Choosing operators to bound an electron attachment energy: 6 electrons in 6 orbitals of the cation [SiH3][OH+]Cl with its Si–O bond stretched to 2.15 Å

The cation ClH₄OSi⁺ (SMILES [SiH3][OH+]Cl), with its Si–O bond stretched from 1.91 to 2.15 Å. Bond lengths in Å: O–Cl 1.76; O–H7 0.97. We keep 6 electrons in 6 delocalized RHF/cc-pVDZ orbitals, named by their main parts, and freeze the other 36. Filled in the mean field: 1 = σ(O–H7) + σ(O–Cl), 2 = σ(O–H7) − σ(O–Cl), 3 = p(Cl). Empty: 4 = σ*(O–Cl) − p(Si), 5 = σ*(O–Cl) + p(Si), 6 = σ*(O–H7).

Let a_p and b_p remove an up and a down electron from orbital p, and E_pq = a_p†a_q + b_p†b_q. Then H = Σ h_pq E_pq + ½ Σ (pq|rs) (E_pq E_rs − δ_qr E_ps) is defined by these rounded integrals, with h_pq = h_qp and (pq|rs) = (qp|rs) = (rs|pq). Any others are set to zero. That can drop small repulsion integrals, apart from their mean field, which we add to h. With that and the rounding, this H is only a model of the active space. Energies are in millihartree.
h11 = −3817, h22 = −3338, h33 = −2506, h44 = −2028, h55 = −2136, h66 = −2298, h12 = 64, h13 = −31, h14 = −82, h15 = −225, h16 = −336, h23 = −47, h24 = 57, h25 = 215, h26 = −150, h35 = −11, h45 = −612, h46 = −81, h56 = 87
(11|11) = 815, (11|22) = 595, (11|33) = 293, (11|44) = 339, (11|55) = 401, (11|66) = 649, (22|22) = 600, (22|33) = 351, (22|44) = 361, (22|55) = 410, (22|66) = 493, (33|33) = 538, (33|44) = 291, (33|55) = 304, (33|66) = 241, (44|44) = 315, (44|55) = 327, (44|66) = 292, (55|55) = 359, (55|66) = 332, (66|66) = 660
(12|12) = 92, (14|14) = 24, (15|15) = 40, (16|16) = 124, (23|23) = 14, (24|24) = 56, (25|25) = 83, (26|26) = 58, (34|34) = 12, (35|35) = 12, (45|45) = 112, (46|46) = 19, (56|56) = 13
(11|12) = 54, (11|13) = 33, (11|14) = 50, (11|15) = 100, (11|16) = 113, (11|23) = 34, (11|24) = −74, (11|25) = −123, (11|26) = 38, (11|45) = 105, (11|46) = 48, (22|12) = −16, (22|13) = 14, (22|14) = 29, (22|15) = 51, (22|16) = 90, (22|23) = 10, (22|24) = −44, (22|25) = −88, (22|26) = 62, (22|45) = 119, (22|56) = −27, (33|12) = −51, (33|13) = −20, (33|14) = −22, (33|16) = 21, (33|23) = −13, (33|24) = 68, (33|25) = 57, (33|45) = 130, (33|56) = −20, (44|12) = −26, (44|14) = 17, (44|15) = 15, (44|16) = 42, (44|24) = −11, (44|25) = −19, (44|26) = 27, (44|45) = 29, (44|46) = −14, (55|12) = −22, (55|14) = 24, (55|15) = 26, (55|16) = 69, (55|24) = −17, (55|25) = −41, (55|26) = 42, (55|45) = 46, (55|46) = −11, (66|12) = 92, (66|13) = 34, (66|14) = 16, (66|15) = 55, (66|16) = 14, (66|23) = 29, (66|24) = −72, (66|25) = −102, (66|45) = 61, (66|46) = 53, (66|56) = −15
(12|13) = 18, (12|14) = −10, (12|15) = −15, (12|16) = −13, (12|23) = 10, (12|24) = −17, (12|25) = −22, (12|45) = −33, (12|46) = 17, (13|24) = −11, (13|25) = −14, (14|15) = 23, (14|16) = 35, (14|24) = −24, (14|25) = −29, (14|26) = 17, (15|16) = 29, (15|24) = −26, (15|25) = −33, (15|45) = 18, (15|56) = 10, (16|24) = −15, (16|25) = −42, (16|26) = 67, (16|36) = 15, (16|45) = 25, (16|46) = −13, (23|25) = −11, (23|34) = 10, (23|35) = 10, (24|25) = 61, (24|26) = −18, (24|45) = 22, (25|26) = −36, (26|46) = −18, (26|56) = −11, (34|35) = 12, (45|56) = −15

Let E₁ be the lowest energy of this finite-basis H for 6 electrons with total spin 0 (sector 1), and E₂ that for 7 electrons with total spin 1/2 (sector 2), in the same orbitals. To bound E₂ − E₁ we need both energies from both sides. ⟨H⟩ is linear in the moments γ_pq = ⟨E_pq⟩ and Γ(pq|rs) = ⟨E_pq E_rs⟩ − δ_qr γ_ps, the spin-free one- and two-electron reduced density matrices (RDMs). As H is real, we can take the state to be real, with γ_pq = γ_qp and Γ(pq|rs) = Γ(rs|pq) = Γ(qp|sr). Minimizing ⟨H⟩ over all values of the moments that meet a chosen set of necessary conditions is a semidefinite program, and gives a lower bound (the variational 2-RDM method, or bootstrap).

Our operators are the excitations E_pq, the triplet excitations M_pq = √6 b_p†a_q, the singlet pairs S_pq = b_q a_p + b_p a_q, the triplet pairs T_pq = √6 a_q a_p, the hole pairs S† and T†, and c_p = √2 a_p and c†. The square roots only clear fractions. Averaging a state over all directions of its spin leaves γ and Γ unchanged, so we always do so, for trial states too. Then γ and Γ determine the averages of our operators' products. Normal ordering gives
⟨M_pq†M_rs⟩ = 3δ_pr γ_qs − Γ(qp|rs) − 2Γ(qs|rp)
⟨S_pq†S_rs⟩ = Γ(pr|qs) + Γ(ps|qr)
For holes, add 2δ_pq w_rs + 2δ_rs w_pq − δ_ps w_rq − δ_rq w_ps to each Γ(pq|rs), where w = δ − γ.

The N-representability conditions that we impose are:
- Sum rules, two for the number of electrons and one for the total spin: in sector 1, Σ γ_pp = 6, Σ_r Γ(pq|rr) = 5γ_pq and Σ_r Γ(pr|rq) = −γ_pq, and in sector 2, Σ γ_pp = 7, Σ_r Γ(pq|rr) = 6γ_pq and Σ Γ(pq|qp) = −12.
- Box bounds: 0 ≤ γ_pp ≤ 2, 0 ≤ Γ(pp|qq) ≤ 4, and any other γ is within ±1 and Γ within ±2.
- ⟨A†A⟩ ≥ 0 for each single operator A above.
- The square O†O has ⟨O†O⟩ ≥ 0 for every real combination O of the operators in a chosen basis, so that their moment matrix ⟨A†B⟩ is positive semidefinite. It has a block for each type of operator, and the constant 1 counts as type E. Complete blocks give the P (S, T), Q (S†, T†) and G (E, M) conditions.

This H is small enough to diagonalize, so we do that first. To make a trial state for each sector, we take the main kets of its exact lowest state, and optimize and round their amplitudes. Each trial state, which we don't normalize, gives an upper bound. In its kets, pq creates the singlet pair a_p†b_q† + a_q†b_p†, pp creates a_p†b_p†, and a lone p creates a_p†.
ψ₁ = 500|11 22 33⟩ − 33|11 33 55⟩ − 27|11 33 45⟩ − 26|11 33 44⟩ − 26|22 33 66⟩ + 17|12 33 66⟩ − 16|11 33 66⟩ + 12|11 33 56⟩ − 11|12 33 55⟩ − 10|11 22 44⟩ − 10|12 33 45⟩ − 9|11 22 45⟩ − 9|12 33 44⟩ − 9|22 33 46⟩ − 9|22 33 55⟩ − 7|11 22 55⟩ + 7|16 25 33⟩ − 7|22 33 56⟩ + 6|11 33 46⟩ − 6|22 33 44⟩ − 6|22 33 45⟩ + 4|11 24 33⟩ + 4|11 25 33⟩ + 4|13 22 66⟩ − 4|14 26 33⟩ + 4|33 55 66⟩ − 3|16 22 33⟩ + 3|33 44 66⟩ + 3|33 45 66⟩ − 2|12 33 56⟩ + 2|16 24 33⟩
Its energy is U₁ ≈ −12668.040, and its correlation energy, counted from its first ket, is 43. The orbitals hold 1.98, 1.96, 2.00, 0.02, 0.02 and 0.02 electrons.

ψ₂ = 200|11 22 33 4⟩ − 15|11 22 33 5⟩ − 15|11 33 55 4⟩ − 14|11 24 33 5⟩ + 13|11 33 44 5⟩ − 11|22 33 66 4⟩ − 7|11 33 66 4⟩ + 7|12 33 66 4⟩ − 6|11 26 33 4⟩ − 6|16 22 33 4⟩ − 5|11 33 45 2⟩ + 5|11 33 56 4⟩ − 5|12 33 55 4⟩ + 4|12 33 44 5⟩ + 4|22 33 44 6⟩ − 4|22 33 55 4⟩ − 3|11 33 44 6⟩ − 3|11 33 66 2⟩ − 3|16 22 33 5⟩ + 3|16 25 33 4⟩ + 3|22 33 44 5⟩ + 3|22 33 55 1⟩ − 3|22 33 56 4⟩ + 2|11 22 44 5⟩ + 2|13 22 66 4⟩ − 2|15 22 33 4⟩ + 2|26 33 44 1⟩ + 2|33 55 66 4⟩
Its energy is U₂ ≈ −12807.653. The orbitals hold 1.98, 1.96, 2.00, 1.00, 0.04 and 0.02 electrons. We also solve each sector with complete blocks beforehand, and use those bounds and the exact energies to decide when to stop.

Each sector's gap is its U minus its lower bound, a gain is a rise of that bound, and the window on E₂ − E₁ is the sum of the two gaps. We use one basis for both sectors. We start from 67 operators, and add 10 by a quick search in sector 1 that, after each solve, takes the candidate with the highest estimated gain per operator. That gives this basis:
Complete blocks: E, T, T†
Block S†: S11†, S12†, S13†, S22†, S33†, S44†, S45†, S55†, S56†, S66†
The bounds are then −12682.59 and −12853.9.

At each step we look for single operators or groups of up to three that would rule out either sector's minimizer, and shortlist them by cheap estimates that use the trial states. We try each candidate by solving both sectors again, and keep the one that narrows the window most per operator. Those that we show or work through are picked afterwards: the winner, the best for each sector alone, and a sample that favours the better ones. We give each with the lowest eigenvalue that its block would have at each sector's minimizer. It can gain only where that is negative. Choices are made before rounding, and ties or very near ties are broken arbitrarily. Gains, losses and computed bounds follow from the rounded gaps, so a very small gain or loss shows as zero. Moments, matrix entries, weights and other diagnostics are each rounded from unrounded values, so they can disagree in the last digits, or show as zero when small. Numbers are computed in floating point unless they are called proved. Proved bounds are rounded outwards, and their differences come from the printed numbers. By the minimizer we mean the optimal moments, taken near their analytic centre if they aren't unique.

The dual solution is a certificate: it writes ⟨H⟩ as the bound plus nonnegative terms, such as weighted squares. A term's slack is its value in ψ, so the slacks add up to the gap and show where the bound, or ψ, falls short. In a tight certificate, an operator's square can therefore have a large weight only if the operator nearly annihilates ψ. A certificate's split into squares isn't unique, so squares that we quote in different places can come from different splits.

Step 1. The gaps are 14.55 and 46.2. We try 19 candidates, and show 8.
The minimizer in sector 2 has Γ(45|45) = −0.30 (0.00 in ψ₂; coefficient 112 in ⟨H⟩, counting every term with this moment), Γ(44|44) = 0 and Γ(55|55) = 0. For O = S44 + S55,
⟨O†O⟩ = 2Γ(44|44) + 2Γ(55|55) + 4Γ(45|45) = 0.00 + 0.00 − 1.20 = −1.20, against 0.05 in ψ₂.
add | eigenvalue in sector 1 | in sector 2 | gain in sector 1 | in sector 2
S11, S66 | −0.023 | −0.027 | 0.40 | 1.1
S44, S55 | 0.028 | −0.61 | 0.00 | 14.1
S14† | −0.010 | −0.030 | 0.05 | 0.3
S16† | −0.0038 | −0.0048 | 0.14 | 0.1
S23† | −0.019 | −0.027 | 0.30 | 0.5
S24†, S25† | −0.034 | −0.072 | 1.01 | 1.4
S34† | −0.0042 | −0.010 | 0.06 | 0.1
S46† | −0.029 | −0.031 | 1.28 | 1.1
We keep S44 and S55. Since S55 takes an electron from the nearly empty σ*(O–Cl) + p(Si), it nearly annihilates ψ₂, and its square averages to only 0.029 there. The new certificate in sector 2 has S55 in the square of S55 + 0.95 S44, with weight 21, and its cross terms with S55 supply 78 of the coefficient 112 of Γ(45|45) in ⟨H⟩.

Step 2. The gaps are 14.55 and 32.1. We try 26 candidates, and show 8.
The minimizer in sector 1 has Γ(66|66) = 0 (0.012 in ψ₁), Γ(16|16) = −0.15 (−0.10 in ψ₁; coefficient 124 in ⟨H⟩), Γ(56|56) = −0.004 (0.003 in ψ₁; coefficient 13 in ⟨H⟩), Γ(11|11) = 1.97, Γ(12|12) = 0.01, Γ(15|15) = −0.06, Γ(22|22) = 1.96, Γ(25|25) = −0.15, Γ(26|26) = −0.09 and Γ(55|55) = 0.014. For O = S66 + 0.6 S55 + 0.1 S11 + 0.1 S22,
⟨O†O⟩ = 2Γ(66|66) + 0.72Γ(55|55) + 0.02Γ(11|11) + 0.02Γ(22|22) + 2.4Γ(56|56) + 0.4Γ(16|16) + 0.4Γ(26|26) + 0.24Γ(15|15) + 0.24Γ(25|25) + 0.04Γ(12|12) = 0.089 (diagonal) − 0.156 (cross terms) = −0.067, against 0.013 in ψ₁.
add | eigenvalue 1 | eigenvalue 2 | gain 1 | gain 2
M15, M16, M61 | −0.034 | −0.086 | 0.67 | 2.1
M16, M26, M61 | −0.029 | −0.057 | 0.71 | 2.1
S11, S22, S66 | −0.060 | −0.26 | 0.86 | 3.0
S45 | −0.0011 | −0.091 | 0.01 | 3.1
S23† | −0.019 | −0.047 | 0.30 | 0.9
S24† | −0.020 | −0.10 | 0.15 | 1.5
S25† | −0.022 | −0.021 | 0.46 | 0.3
S46† | −0.029 | −0.028 | 1.28 | 0.9
We keep S45, which takes a singlet pair from σ*(O–Cl) − p(Si) and σ*(O–Cl) + p(Si). Since S45 takes an electron from the nearly empty σ*(O–Cl) + p(Si), it nearly annihilates ψ₂, and its square averages to only 0.014 there. The new certificate in sector 2 has S45 in the square of S45 − 0.59 S44 − 0.43 S55, with weight 52.

Step 3. The gaps are 14.54 and 28.98. We try 24 candidates, and show 7.
Sector 2. Terms with most slack, taking at most one from each block: the square of E16 + 0.96 E26 + 0.52 E22 − 2.15 + … with weight 99 has 5; the square of S11† + 0.91 S22† + 0.33 S33† + 0.22 S45† + … with weight 48 has 1.8; the square of T15† − 0.34 T26† − 0.24 T16† − 0.15 T14† + … with weight 49 has 1.8.
Sector 2. The off-diagonal moments that lower the minimizer's energy most, relative to ψ₂, are γ45 = −0.045 (−0.064 in ψ₂; coefficient −1224 in ⟨H⟩), Γ(45|54) = −0.11 (−0.02 in ψ₂; coefficient 112 in ⟨H⟩) and Γ(16|16) = −0.17 (−0.11 in ψ₂; coefficient 124 in ⟨H⟩).
The minimizer in sector 1 has Γ(14|16) = −0.10 (−0.04 in ψ₁; coefficient 70 in ⟨H⟩) and Γ(16|16) = −0.15 (−0.10 in ψ₁; coefficient 124 in ⟨H⟩). For A = S11†, B = S46† and C = S66†,
⟨A†A⟩ = 4 − 4γ11 + 2Γ(11|11) = 0.036
⟨A†B⟩ = 2Γ(14|16) = −0.202, ⟨B†B⟩ = 2 − γ44 − γ66 + Γ(44|66) + Γ(46|64) = 1.97
⟨A†C⟩ = 2Γ(16|16) = −0.303, ⟨B†C⟩ = −2γ46 + 2Γ(46|66) = −0.01, ⟨C†C⟩ = 4 − 4γ66 + 2Γ(66|66) = 3.91
So O = A + 0.1B + 0.08C has ⟨O†O⟩ = −0.0083, against 0.016 in ψ₁.
add | eigenvalue 1 | eigenvalue 2 | gain 1 | gain 2
M15, M16, M61 | −0.034 | −0.077 | 0.72 | 2.26
S11, S12, S66 | −0.042 | −0.25 | 1.26 | 2.83
S14 | −0.0043 | −0.039 | 0.03 | 1.01
S56 | −0.0021 | −0.057 | 0.01 | 0.72
S24† | −0.020 | −0.084 | 0.15 | 1.54
S25† | −0.023 | −0.026 | 0.47 | 0.38
S46† | −0.029 | −0.032 | 1.29 | 1.07
We keep S46†, which puts a singlet pair into σ*(O–Cl) − p(Si) and σ*(O–H7).

Step 4. The gaps are 13.25 and 27.91. We try 24 candidates, and show 10.
The minimizer in sector 2 has Γ(22|44) = 1.78 (1.95 in ψ₂). For A = S24†, B = S12† and C = S45†,
⟨A†A⟩ = 2 − γ22 − γ44 + Γ(22|44) + Γ(24|42) = 0.007
⟨A†B⟩ = −γ14 + Γ(12|24) + Γ(14|22) = 0.028, ⟨B†B⟩ = 2 − γ11 − γ22 + Γ(11|22) + Γ(12|21) = 0.04
⟨A†C⟩ = −γ25 + Γ(24|45) + Γ(25|44) = −0.17, ⟨B†C⟩ = Γ(14|25) + Γ(15|24) = 0.08, ⟨C†C⟩ = 2 − γ44 − γ55 + Γ(44|55) + Γ(45|54) = 0.94
So O = A − 0.6B + 0.2C has ⟨O†O⟩ = −0.062, against 0.019 in ψ₂.
add | eigenvalue 1 | eigenvalue 2 | gain 1 | gain 2
M11, M22, M66 | −0.011 | −0.084 | 0.56 | 2.95
S11, S22, S66 | −0.071 | −0.24 | 0.95 | 2.75
S15 | −0.0039 | −0.010 | 0.02 | 0.35
S15, S16, S26 | −0.029 | −0.048 | 0.91 | 1.04
S46 | −0.0024 | −0.016 | 0.02 | 0.30
S56 | −0.0017 | −0.056 | 0.01 | 0.71
S15† | −0.025 | −0.022 | 0.86 | 0.66
S23† | −0.019 | −0.030 | 0.29 | 0.51
S24† | −0.023 | −0.093 | 0.20 | 1.76
S24†, S25† | −0.036 | −0.093 | 1.19 | 2.05
We keep S24†, which puts a singlet pair into σ(O–H7) − σ(O–Cl) and σ*(O–Cl) − p(Si). To see why S24† and S45† go together, note that S24†|11 24 33 5⟩ = 2 S45†|11 22 33 4⟩ and S24†|11 33 45 2⟩ = −S45†|11 22 33 4⟩. In ψ₂, |11 24 33 5⟩, |11 33 45 2⟩ and |11 22 33 4⟩ have amplitudes −14, −5 and 200, so they cancel in S24† + 0.12 S45†. Its square averages to 0.012 in ψ₂, against 0.024 for S24† alone. The new certificate in sector 2 has S24† in the square of S24† − 0.43 S12† + 0.24 S33† + 0.22 S45† + …, with weight 27, and its cross terms with S24† supply −23 of the coefficient −34 of Γ(12|24) in ⟨H⟩.

Step 5. The gaps are 13.05 and 26.15. We try 23 candidates, and show 11.
Sector 2. Slack in each block or other part of the certificate, leaving out any that rounds to zero: box bounds 0.4, single operators 1.7, E 15.5, S 0.4, S† 4.1, T 0.4, T† 3.7.
The minimizer in sector 1 has Γ(12|56) = −0.002 (0.010 in ψ₁; coefficient 0 in ⟨H⟩) and Γ(11|55) = 0.022 (0.037 in ψ₁). For A = S15†, B = S14† and C = S26†,
⟨A†A⟩ = 2 − γ11 − γ55 + Γ(11|55) + Γ(15|51) = 0
⟨A†B⟩ = −γ45 + Γ(11|45) + Γ(14|51) = −0.011, ⟨B†B⟩ = 2 − γ11 − γ44 + Γ(11|44) + Γ(14|41) = 0
⟨A†C⟩ = Γ(12|56) + Γ(16|52) = −0.021, ⟨B†C⟩ = Γ(12|46) + Γ(16|42) = −0.015, ⟨C†C⟩ = 2 − γ22 − γ66 + Γ(22|66) + Γ(26|62) = 0.02
So O = A + 0.9B + 0.7C has ⟨O†O⟩ = −0.058, against 0.027 in ψ₁.
add | eigenvalue 1 | eigenvalue 2 | gain 1 | gain 2
M11, M22 | −0.0082 | −0.048 | 0.33 | 2.12
M15, M16, M61 | −0.027 | −0.072 | 0.54 | 2.22
S22 | −0.0027 | −0.039 | 0.01 | 0.48
S46 | −0.0030 | −0.028 | 0.04 | 0.49
S56 | −0.00070 | −0.038 | 0.00 | 0.44
S14† | −0.011 | −0.054 | 0.16 | 1.60
S14†, S15†, S26† | −0.038 | −0.056 | 2.70 | 2.86
S15† | −0.025 | −0.020 | 1.10 | 0.51
S16† | −0.0049 | −0.0093 | 0.14 | 0.25
S23† | −0.019 | −0.039 | 0.24 | 0.66
S26† | −0.0053 | −0.013 | 0.09 | 0.29
We keep S14†, S15† and S26†.

Step 6. The gaps are 10.35 and 23.29. We try 24 candidates, and show 10.
The minimizer in sector 1 has Γ(66|66) = 0.004 (0.012 in ψ₁), Γ(16|16) = −0.140 (−0.10 in ψ₁; coefficient 124 in ⟨H⟩), Γ(26|26) = −0.090 (−0.063 in ψ₁; coefficient 58 in ⟨H⟩), Γ(11|11) = 1.98, Γ(12|12) = 0.01 and Γ(22|22) = 1.96. For O = S66 + 0.1 S11 + 0.05 S22,
⟨O†O⟩ = 2Γ(66|66) + 0.02Γ(11|11) + 0.005Γ(22|22) + 0.4Γ(16|16) + 0.2Γ(26|26) + 0.02Γ(12|12) = 0.0080 + 0.0396 + 0.0098 − 0.0560 − 0.0180 + 0.0002 = −0.0164, against 0.020 in ψ₁.
add | eigenvalue 1 | eigenvalue 2 | gain 1 | gain 2
M11, M22, M25 | −0.019 | −0.053 | 0.76 | 2.48
M11, M22, M66 | −0.010 | −0.065 | 0.44 | 3.41
S11 | −0.00068 | −0.0065 | 0.01 | 0.04
S11, S22, S66 | −0.068 | −0.25 | 0.73 | 2.29
S22, S66 | −0.045 | −0.23 | 0.29 | 1.44
S66 | −0.0027 | −0.23 | 0.00 | 0.77
S16† | −0.014 | −0.019 | 0.62 | 0.53
S25† | −0.030 | −0.032 | 0.79 | 0.87
S35† | −0.0022 | −0.011 | 0.06 | 0.13
S36† | −0.0015 | −0.0018 | 0.04 | 0.05
We keep S25†, which puts a singlet pair into σ(O–H7) − σ(O–Cl) and σ*(O–Cl) + p(Si). Note that S25†|11 24 33 5⟩ = 0.5 S55†|11 22 33 4⟩ and S25†|11 33 45 2⟩ = 0.5 S55†|11 22 33 4⟩. In ψ₂, |11 24 33 5⟩, |11 33 45 2⟩ and |11 22 33 4⟩ have amplitudes −14, −5 and 200, so they cancel in S25† + 0.048 S55†. Its square averages to 0.015 in ψ₂, against 0.023 for S25† alone. The new certificate in sector 2 has S25† in the square of S25† + 0.84 S15† − 0.73 S14† − 0.45 S11† + …, with weight 17, and its cross terms with S25† supply −25 of the coefficient −66 of Γ(12|45) in ⟨H⟩.

Step 7. The gaps are 9.56 and 22.42. We try 24 candidates, and show 10.
Sector 1. Terms with most slack: the square of E16 − 0.91 E66 + 0.51 E26 + 1.04 + … with weight 142 has 1.7; the square of S15† + 0.84 S14† + 0.29 S26† + 0.28 S25† + … with weight 56 has 1.3; the square of T16† + 0.39 T24† − 0.39 T15† + 0.33 T26† + … with weight 55 has 0.36.
The minimizer in sector 2 has Γ(12|21) = −1.918 (−1.941 in ψ₂; coefficient 92 in ⟨H⟩) and Γ(11|16) = −0.065 (−0.051 in ψ₂; coefficient 226 in ⟨H⟩). For A = M11, B = M22 and C = M16,
⟨A†A⟩ = 3γ11 − 3Γ(11|11) = 0
⟨A†B⟩ = −Γ(11|22) − 2Γ(12|21) = −0.046, ⟨B†B⟩ = 3γ22 − 3Γ(22|22) = 0
⟨A†C⟩ = 3γ16 − 3Γ(11|16) = 0.04, ⟨B†C⟩ = −2Γ(12|26) − Γ(16|22) = 0.02, ⟨C†C⟩ = 3γ66 − 2Γ(11|66) − Γ(16|61) = 0.02
So O = A + 0.9B − 0.6C has ⟨O†O⟩ = −0.15, against 0.028 in ψ₂.
add | eigenvalue 1 | eigenvalue 2 | gain 1 | gain 2
M11, M16, M22 | −0.015 | −0.065 | 0.68 | 3.26
M11, M22 | −0.0091 | −0.046 | 0.40 | 2.18
M11, M22, M66 | −0.0092 | −0.062 | 0.41 | 3.18
S11, S22, S66 | −0.063 | −0.24 | 0.68 | 2.33
S12 | −0.0018 | −0.012 | 0.00 | 0.13
S35 | −0.0035 | −0.0011 | 0.00 | 0.01
S66 | −0.000005 | −0.22 | 0.00 | 0.73
S16† | −0.013 | −0.017 | 0.60 | 0.64
S34† | −0.011 | −0.031 | 0.07 | 0.33
S35† | −0.0024 | −0.013 | 0.05 | 0.19
We keep M11, M16 and M22. The new certificate in sector 2 has M22 in the square of M11 + 0.83 M22 − 0.44 M16, with weight 52, and its cross terms with M22 supply 38 of the coefficient 180 of Γ(16|22) in ⟨H⟩.

Step 8. The gaps are 8.88 and 19.16. We try 29 candidates, and show 8.
The minimizer in sector 2 has γ55 = 0.10 (0.04 in ψ₂) and Γ(15|51) = −0.08 (−0.03 in ψ₂; coefficient 40 in ⟨H⟩). For A = S15†, B = S16† and C = S25†,
⟨A†A⟩ = 2 − γ11 − γ55 + Γ(11|55) + Γ(15|51) = 0.013
⟨A†B⟩ = −γ56 + Γ(11|56) + Γ(15|61) = 0.022, ⟨B†B⟩ = 2 − γ11 − γ66 + Γ(11|66) + Γ(16|61) = 0.024
⟨A†C⟩ = −γ12 + Γ(12|55) + Γ(15|52) = −0.014, ⟨B†C⟩ = Γ(12|65) + Γ(15|62) = 0.008, ⟨C†C⟩ = 2 − γ22 − γ55 + Γ(22|55) + Γ(25|52) = 0.030
So O = A − 0.7B + 0.5C has ⟨O†O⟩ = −0.018, against 0.024 in ψ₂.
add | eigenvalue 1 | eigenvalue 2 | gain 1 | gain 2
M25, M46 | −0.0029 | −0.020 | 0.07 | 0.70
M26, M61, M62 | −0.025 | −0.050 | 0.92 | 1.67
M54 | −0.0037 | −0.000004 | 0.19 | 0.00
M55 | −0.0042 | −0.0045 | 0.10 | 0.27
S11, S22, S66 | −0.048 | −0.25 | 0.40 | 1.58
S22 | −0.020 | −0.031 | 0.08 | 0.20
S66 | −0.0012 | −0.23 | 0.00 | 0.71
S16† | −0.012 | −0.017 | 0.54 | 0.71
We keep S16†, which puts a singlet pair into σ(O–H7) + σ(O–Cl) and σ*(O–H7). The new certificate in sector 2 has S16† in the square of S15† − 0.75 S16† + 0.67 S11† + 0.41 S25† + …, with weight 29, and its cross terms with S16† supply 43 of the coefficient 174 of γ56 in ⟨H⟩.

Step 9. The gaps are 8.34 and 18.45. We try 28 candidates, and show 6.
Sector 2. Slack by part: box bounds 0.1, single operators 0.1, E 9.5, M 1.4, S 0.2, S† 4.9, T 0.4, T† 1.9.
The minimizer in sector 2 has Γ(46|46) = −0.12 (0.00 in ψ₂; coefficient 19 in ⟨H⟩), Γ(44|44) = 0.00 and Γ(66|66) = 0. For O = S44 + S66,
⟨O†O⟩ = 2Γ(44|44) + 2Γ(66|66) + 4Γ(46|46) = 0.00 + 0.00 − 0.48 = −0.48, against 0.051 in ψ₂.
add | eigenvalue 1 | eigenvalue 2 | gain 1 | gain 2
M26, M61, M62 | −0.025 | −0.047 | 0.77 | 1.53
M44, M45 | −0.019 | −0.0021 | 0.40 | 0.14
M46 | −0.0024 | −0.0094 | 0.05 | 0.17
S66 | −0.00089 | −0.24 | 0.00 | 0.80
S23† | −0.023 | −0.037 | 0.21 | 0.42
S34† | −0.012 | −0.037 | 0.14 | 0.37
We keep S66, which takes a singlet pair from σ*(O–H7).

Step 10. The gaps are 8.34 and 17.65. We try 27 candidates, and show 10.
The minimizer in sector 2 has Γ(26|62) = 0.003 (−0.010 in ψ₂; coefficient 58 in ⟨H⟩) and Γ(16|61) = 0.004 (−0.006 in ψ₂; coefficient 124 in ⟨H⟩). For A = M11, B = M22 and C = M66,
⟨A†A⟩ = 3γ11 − 3Γ(11|11) = 0.020
⟨A†B⟩ = −Γ(11|22) − 2Γ(12|21) = −0.017, ⟨B†B⟩ = 3γ22 − 3Γ(22|22) = 0.019
⟨A†C⟩ = −Γ(11|66) − 2Γ(16|61) = −0.032, ⟨B†C⟩ = −Γ(22|66) − 2Γ(26|62) = −0.033, ⟨C†C⟩ = 3γ66 − 3Γ(66|66) = 0.07
So O = A + B + 0.7C has ⟨O†O⟩ = −0.052, against 0.032 in ψ₂.
add | eigenvalue 1 | eigenvalue 2 | gain 1 | gain 2
M55 | −0.0036 | −0.0064 | 0.09 | 0.34
M66 | −0.00053 | −0.021 | 0.02 | 0.92
S11, S22 | −0.049 | −0.054 | 0.51 | 0.81
S11, S22, S24 | −0.050 | −0.073 | 0.58 | 1.52
S11, S24 | −0.016 | −0.046 | 0.14 | 0.86
S12, S13, S36 | −0.015 | −0.034 | 0.17 | 0.43
S14 | −0.0010 | −0.020 | 0.01 | 0.49
S22 | −0.031 | −0.039 | 0.15 | 0.35
S56 | −0.0044 | −0.040 | 0.02 | 0.24
S23† | −0.023 | −0.037 | 0.22 | 0.40
We keep M66, which flips the spin in σ*(O–H7).

Step 11. The gaps are 8.32 and 16.73. We try 25 candidates, and show 7.
The minimizer in sector 2 has Γ(45|54) = −0.067 (−0.02 in ψ₂; coefficient 112 in ⟨H⟩), Γ(45|55) = −0.001 (0.006 in ψ₂; coefficient 92 in ⟨H⟩), Γ(25|25) = −0.179 (−0.145 in ψ₂; coefficient 83 in ⟨H⟩), Γ(22|22) = 1.95, Γ(24|25) = −0.08, Γ(44|55) = 0.069 and Γ(55|55) = 0.012. For O = S55 + 0.9 S45 + 0.1 S22,
⟨O†O⟩ = 2Γ(55|55) + 0.81[Γ(44|55) + Γ(45|54)] + 0.02Γ(22|22) + 3.6Γ(45|55) + 0.4Γ(25|25) + 0.36Γ(24|25) = 0.024 + 0.002 + 0.039 − 0.004 − 0.072 − 0.029 = −0.040, against 0.019 in ψ₂.
add | eigenvalue 1 | eigenvalue 2 | gain 1 | gain 2
M45 | −0.0039 | −0.00076 | 0.19 | 0.04
M55 | −0.0044 | −0.010 | 0.13 | 0.59
S11, S22 | −0.049 | −0.045 | 0.49 | 0.57
S11, S22, S33 | −0.054 | −0.048 | 0.61 | 0.67
S12 | −0.0052 | −0.024 | 0.02 | 0.12
S22 | −0.031 | −0.034 | 0.16 | 0.29
S35† | −0.0056 | −0.018 | 0.08 | 0.34
We keep M55, which flips the spin in σ*(O–Cl) + p(Si).

Step 12. The gaps are 8.19 and 16.14. We try 27 candidates, and show 9.
Sector 1. Slack by part: E 4.3, M 0.4, S† 2.9, T 0.2, T† 0.4.
The minimizer in sector 2 has Γ(12|66) = −0.004 (−0.014 in ψ₂; coefficient 184 in ⟨H⟩) and Γ(16|26) = −0.095 (−0.068 in ψ₂; coefficient 134 in ⟨H⟩). For A = M16, B = M26, C = M61 and D = M62,
⟨A†A⟩ = 3γ66 − 2Γ(11|66) − Γ(16|61) = 0.035
⟨A†B⟩ = −2Γ(12|66) − Γ(16|62) = −0.007, ⟨B†B⟩ = 3γ66 − 2Γ(22|66) − Γ(26|62) = 0.046
⟨A†C⟩ = −3Γ(16|16) = 0.41, ⟨B†C⟩ = −3Γ(16|26) = 0.28, ⟨C†C⟩ = 3γ11 − 2Γ(11|66) − Γ(16|61) = 5.89
⟨A†D⟩ = −3Γ(16|26) = 0.28, ⟨B†D⟩ = −3Γ(26|26) = 0.26, ⟨C†D⟩ = 3γ12 − 2Γ(12|66) − Γ(16|62) = 0.00, ⟨D†D⟩ = 3γ22 − 2Γ(22|66) − Γ(26|62) = 5.83
So O = A + 0.7B − 0.1C − 0.1D has ⟨O†O⟩ = −0.049, against 0.018 in ψ₂.
add | eigenvalue 1 | eigenvalue 2 | gain 1 | gain 2
M12 | −0.0019 | −0.0085 | 0.03 | 0.35
M25 | −0.00047 | −0.0040 | 0.02 | 0.27
M26, M61 | −0.0059 | −0.016 | 0.08 | 0.46
M26, M61, M62 | −0.024 | −0.035 | 0.77 | 1.05
M45 | −0.0048 | −0.000036 | 0.27 | 0.00
S11 | −0.012 | −0.016 | 0.07 | 0.12
S11, S22, S24 | −0.046 | −0.052 | 0.46 | 1.09
S12, S13 | −0.011 | −0.023 | 0.12 | 0.19
S14 | −0.00082 | −0.014 | 0.00 | 0.47
We keep M26, M61 and M62. Note that M16|22 33 66 4⟩ = −M61|11 22 33 4⟩. These kets have amplitudes −11 and 200 in ψ₂, so they cancel in M16 − 0.055 M61. Its square averages to 0.011 in ψ₂, against 0.028 for M16 alone. The new certificate in sector 2 has M61 in the square of M16 + 0.53 M26 − 0.43 M11 − 0.08 M61 + …, with weight 41, and its cross terms with M61 supply 19 of the coefficient 124 of Γ(16|16) in ⟨H⟩.

With 19 operators added, the gaps are 7.42 and 15.09. We stop here to keep the program small. Complete blocks would leave 2.489 and 8.25. This is what each of the earlier choices is now worth:
operators | loss in sector 1 if removed | in sector 2
S44, S55 | 0.13 | 20.0
S45 | 0.13 | 2.66
S46† | 1.65 | 1.22
S24† | 0.48 | 1.69
S14†, S15†, S26† | 1.59 | 3.84
S25† | 0.63 | 0.67
M11, M16, M22 | 1.54 | 5.80
S16† | 0.35 | 0.86
S66 | 0.01 | 1.20
M66 | 0.02 | 0.65
M55 | 0.09 | 0.54

The sum-of-squares certificate for the conditions that we chose, rounded to rational numbers and verified in exact arithmetic, proves E₁ ≥ −12675.46. These are some of its main squares:
weight | operator | slack
335 | E16 + 0.42 E26 + 0.21 E15 − 0.36 + … | 0.5
305 | E66 + 0.85 E11 − 0.46 E25 − 2.61 + … | 0.7
124 | S11† + 0.2 S22† + 0.17 S15† + 0.11 S16† + … | 0.5
112 | S22† + 0.14 S14† + 0.12 S45† + 0.1 S33† + … | 0.2
Note that S22†|11 33 45⟩ = 2 S45†|11 22 33⟩. These kets have amplitudes −27 and 500 in ψ₁, so they cancel in S22† + 0.11 S45†. Its square averages to 0.038 in ψ₁, against 0.060 for S22† alone.

The sum-of-squares certificate for the conditions that we chose, rounded to rational numbers and verified in exact arithmetic, proves E₂ ≥ −12822.75. These are some of its main squares:
weight | operator | slack
354 | E16 + 0.4 E26 + 0.24 E15 − 0.33 + … | 1.1
314 | E66 + 0.84 E11 + 0.58 E22 − 3.09 + … | 1.5
123 | S11† + 0.2 S22† + 0.14 S15† − 0.09 S25† + … | 0.5
83 | S22† − 0.21 S26† + 0.16 S45† + 0.15 S14† + … | 0.6
Note that S22†|11 33 44 5⟩ = −2 S45†|11 22 33 4⟩. These kets have amplitudes 13 and 200 in ψ₂, so they cancel in S22† + 0.13 S45†. Its square averages to 0.030 in ψ₂, against 0.049 for S22† alone.

With the trial states, we have proved −12675.46 ≤ E₁ ≤ −12668.04 and −12822.75 ≤ E₂ ≤ −12807.65, and so −154.71 ≤ E₂ − E₁ ≤ −132.19. In particular, sector 2 is the lower. This holds for this rounded H, and is not a bound for the real molecule. Our earlier diagonalization gave E₂ − E₁ ≈ −140.47.